A particle in a convex heptagon

The vertices are A(3, 0), B(7, 1), C(8, 3), D(7, 7), E(5, 7), F(0, 5) and G(0, 1). Bound the lowest eigenvalue λ of the continuum −∇² with hard walls.

Bounds are rounded outwards (lower ones down, upper ones up), and mean energies are rounded up. Gaps and errors come from the printed bounds.

Each side has a linear function d that vanishes on it, and a point's distance from it is d/|∇d|.

side | function | length | value at (4, 3) | length/distance
AB | d₁ = 4y + 3 − x | √17 | 11 | 17/11
BC | d₂ = y + 13 − 2x | √5 | 8 | 5/8
CD | d₃ = 35 − 4x − y | √17 | 16 | 17/16
DE | d₄ = 7 − y | 2 | 4 | 1/2
EF | d₅ = 2x + 25 − 5y | √29 | 18 | 29/18
FG | d₆ = x | 4 | 4 | 1
GA | d₇ = x + 3y − 3 | √10 | 10 | 1

The area is S = 43.5, the perimeter P = 25.030, and the last column adds up to Q = 7.3441. As 22d₁ + 3d₃ + 17d₅ = 596, the inradius is R ≤ 596/(22√17 + 3√17 + 17√29) ≤ 3.063. With j = 2.4048255… the first zero of J₀, the classical inequalities for convex regions give:

name | inequality | bound
Hersch | λ ≥ (π/2R)² | 0.2629
Makai | λ ≥ (πP/4S)² | 0.2042
Faber–Krahn | λ ≥ πj²/S | 0.4176
Pólya–Szegő | λ ≤ j²Q/2S | 0.4882
Pólya | λ ≤ (πP/2S)² | 0.8170

Next, |∇ψ|² = (1/10)(∂xψ − 3∂yψ)² + (1/10)(3∂xψ + ∂yψ)². The longest chords in these directions are 2×(1, −3) (between E and B) and (34/13)×(3, 1) (between G and (102/13, 47/13)). On a chord t×v, the squared derivative along v costs at least π²/t², so λ ≥ π²(1/40 + 169/11560) ≥ 0.3910.

Barta's bound is the infimum of −∇²φ/φ for a positive φ. With φ = d₁^0.7 d₂^0.4 d₃^0.7 d₄^0.4 d₅^0.6 d₆^0.8 d₇^0.3 that ratio is

3.57/d₁² + 1.2/d₂² + 3.57/d₃² + 0.24/d₄² + 6.96/d₅² + 0.16/d₆² + 2.1/d₇² − 3.36/(d₁d₂) + 2.24/(d₁d₄) + 18.48/(d₁d₅) + 1.12/(d₁d₆) − 4.62/(d₁d₇) − 3.92/(d₂d₃) + 0.32/(d₂d₄) + 4.32/(d₂d₅) + 1.28/(d₂d₆) − 0.24/(d₂d₇) − 0.56/(d₃d₄) + 2.52/(d₃d₅) + 4.48/(d₃d₆) + 2.94/(d₃d₇) − 2.4/(d₄d₅) + 0.72/(d₄d₇) − 1.92/(d₅d₆) + 4.68/(d₅d₇) − 0.48/(d₆d₇).

Exact Bernstein coefficients on 11 triangles show it to be at least 0.322. At (4.2, 3.3), where d = (12, 7.9, 14.9, 3.7, 16.9, 4.2, 11.1), it is 0.3236. This bound is below Faber–Krahn's.

Crouzeix–Raviart elements prove λ₂ ≥ 0.956, so Temple's bound is mean − variance/(0.956 − mean). The trial states are d₁d₂d₃d₄d₅d₆d₇ times a polynomial. The mean energy and variance below belong to the polynomial that is best for Temple, and Rayleigh's upper bound has its own.

degree | terms | mean | variance | Temple | Rayleigh | gap/Rayleigh | time
0 | 1 | 0.4872 | 0.12036 | 0.2304 | 0.4872 | 53% | 6 ms
1 | 3 | 0.5004 | 0.12136 | 0.2340 | 0.4783 | 51% | 7 ms
2 | 6 | 0.4861 | 0.09902 | 0.2753 | 0.4575 | 40% | 9 ms
4 | 15 | 0.4955 | 0.0734 | 0.3361 | 0.4515 | 26% | 20 ms
6 | 28 | 0.4944 | 0.06064 | 0.3630 | 0.4499 | 19% | 30 ms
8 | 45 | 0.4910 | 0.05223 | 0.3786 | 0.44933 | 16% | 40 ms

Lehmann–Goerisch with 1036 quintic finite-element functions gives 0.4488456 ≤ λ ≤ 0.4488459. Measured from the latter, Temple's error at degree 8 is about 150 times Rayleigh's. At E, with 158.2°, ψ grows as r^1.14, but these polynomials as r².